Kerr modes with pair hopping on a triangle

The a are boson annihilation operators, with no limit on the numbers n = a†a. Enclose the lowest eigenvalue E₀ of
  (a) H = −2a₁†a₁ − 2a₂†a₂ − 2a₃†a₃ + 3a₁†²a₁² + 3a₂†²a₂² + 3a₃†²a₃² − (6a₁² + 6a₂² + 6a₃² + a₂†²a₁² + a₃†²a₁² + a₃†²a₂² + h.c.)
  (b) H = 5a₁†²a₁² + 5a₂†²a₂² + 5a₃†²a₃² − (3a₁² + 3a₂² + 3a₃² + a₂†²a₁² + a₃†²a₁² + a₃†²a₂² + h.c.)
  (c) H = −2a₁†a₁ + a₂†a₂ + a₃†a₃ + 5a₁†²a₁² + 5a₂†²a₂² + 3a₃†²a₃² − (12a₁² + 6a₂² + a₂†²a₁² + a₃†²a₁² + a₃†²a₂² + h.c.)
  (d) H = a₁†a₁ + a₂†a₂ + a₃†a₃ + 3a₁†²a₁² + 3a₂†²a₂² + 3a₃†²a₃² − (12a₁² + 12a₂² + 12a₃² + a₂†²a₁² + a₃†²a₁² + a₃†²a₂² + h.c.)

(a) With |A|² = A†A, put each term that changes the n's into a square:
  |a₁² − a₂²|² = a₁†²a₁² + a₂†²a₂² − (a₂†²a₁² + h.c.)
  |a₁² − a₃²|² = a₁†²a₁² + a₃†²a₃² − (a₃†²a₁² + h.c.)
  |a₂² − a₃²|² = a₂†²a₂² + a₃†²a₃² − (a₃†²a₂² + h.c.)
  (6/7)|−7 + a₁²|² = 42 + (6/7)a₁†²a₁² − (6a₁² + h.c.)
  (6/7)|−7 + a₂²|² = 42 + (6/7)a₂†²a₂² − (6a₂² + h.c.)
  (6/7)|−7 + a₃²|² = 42 + (6/7)a₃†²a₃² − (6a₃² + h.c.)
Since a†²a² = n(n − 1), what is left is −126 and a function of each whole number n:
  (1/7)n₁(n₁ − 1) − 2n₁ ≥ −8, at n₁ = 7
  (1/7)n₂(n₂ − 1) − 2n₂ ≥ −8, at n₂ = 7
  (1/7)n₃(n₃ − 1) − 2n₃ ≥ −8, at n₃ = 7
The squares are nonnegative, so adding all this gives E₀ ≥ −150.

For an upper bound, take coherent states with α = (2.5, 2.5, 2.5), which replace each a and a† by its α. Then ⟨H⟩ = −2·6.25 − 2·6.25 − 2·6.25 + 3·39.0625 + 3·39.0625 + 3·39.0625 − 12·6.25 − 12·6.25 − 12·6.25 − 2·39.0625 − 2·39.0625 − 2·39.0625 = −145.3125.

Hence −150 ≤ E₀ ≤ −145.3125, a gap of 3.2% of the trial energy's depth below the vacuum (at 0).

(b) Take
  |a₁² − a₂²|² = a₁†²a₁² + a₂†²a₂² − (a₂†²a₁² + h.c.)
  |a₁² − a₃²|² = a₁†²a₁² + a₃†²a₃² − (a₃†²a₁² + h.c.)
  |a₂² − a₃²|² = a₂†²a₂² + a₃†²a₃² − (a₃†²a₂² + h.c.)
  3|−1 + a₁²|² = 3 + 3a₁†²a₁² − (3a₁² + h.c.)
  3|−1 + a₂²|² = 3 + 3a₂†²a₂² − (3a₂² + h.c.)
  3|−1 + a₃²|² = 3 + 3a₃†²a₃² − (3a₃² + h.c.)
What is left is −9 and
  nothing on site 1
  nothing on site 2
  nothing on site 3
So E₀ ≥ −9.

For an upper bound, take coherent states with α = (1, 1, 1). Then ⟨H⟩ = 5 + 5 + 5 − 6 − 6 − 6 − 2 − 2 − 2 = −9. The bounds meet, so E₀ = −9.

(c) Take
  (1/6)|2a₁² − 3a₂²|² = (2/3)a₁†²a₁² + (3/2)a₂†²a₂² − (a₂†²a₁² + h.c.)
  (1/28)|4a₁² − 7a₃²|² = (4/7)a₁†²a₁² + (7/4)a₃†²a₃² − (a₃†²a₁² + h.c.)
  (1/20)|4a₂² − 5a₃²|² = (4/5)a₂†²a₂² + (5/4)a₃†²a₃² − (a₃†²a₂² + h.c.)
  (6/7)|−7 + 2a₁²|² = 42 + (24/7)a₁†²a₁² − (12a₁² + h.c.)
  (1/6)|−9 + 4a₂²|² = 27/2 + (8/3)a₂†²a₂² − (6a₂² + h.c.)
What is left is −111/2 and
  (1/3)n₁(n₁ − 1) − 2n₁ ≥ −4, at n₁ = 3
  (1/30)n₂(n₂ − 1) + n₂ ≥ 0, at n₂ = 0
  n₃ ≥ 0, at n₃ = 0
So E₀ ≥ −119/2 = −59.5.

For an upper bound, take coherent states with α = (1.8, 1.4, 1.2). Then ⟨H⟩ = −2·3.24 + 1.96 + 1.44 + 5·10.4976 + 5·3.8416 + 3·2.0736 − 24·3.24 − 12·1.96 − 2·6.3504 − 2·4.6656 − 2·2.8224 = −54.12.

Hence −59.5 ≤ E₀ ≤ −54.12, a gap of 9.9% of the trial energy's depth below the vacuum (at 0).

(d) Take
  |a₁² − a₂²|² = a₁†²a₁² + a₂†²a₂² − (a₂†²a₁² + h.c.)
  |a₁² − a₃²|² = a₁†²a₁² + a₃†²a₃² − (a₃†²a₁² + h.c.)
  |a₂² − a₃²|² = a₂†²a₂² + a₃†²a₃² − (a₃†²a₂² + h.c.)
  |−12 + a₁²|² = 144 + a₁†²a₁² − (12a₁² + h.c.)
  |−12 + a₂²|² = 144 + a₂†²a₂² − (12a₂² + h.c.)
  |−12 + a₃²|² = 144 + a₃†²a₃² − (12a₃² + h.c.)
What is left is −432 and
  n₁ ≥ 0, at n₁ = 0
  n₂ ≥ 0, at n₂ = 0
  n₃ ≥ 0, at n₃ = 0
So E₀ ≥ −432.

For an upper bound, take coherent states with α = (3.5, 3.5, 3.5). Then ⟨H⟩ = 12.25 + 12.25 + 12.25 + 3·150.0625 + 3·150.0625 + 3·150.0625 − 24·12.25 − 24·12.25 − 24·12.25 − 2·150.0625 − 2·150.0625 − 2·150.0625 = −395.0625.

Hence −432 ≤ E₀ ≤ −395.0625, a gap of 9.3% of the trial energy's depth below the vacuum (at 0).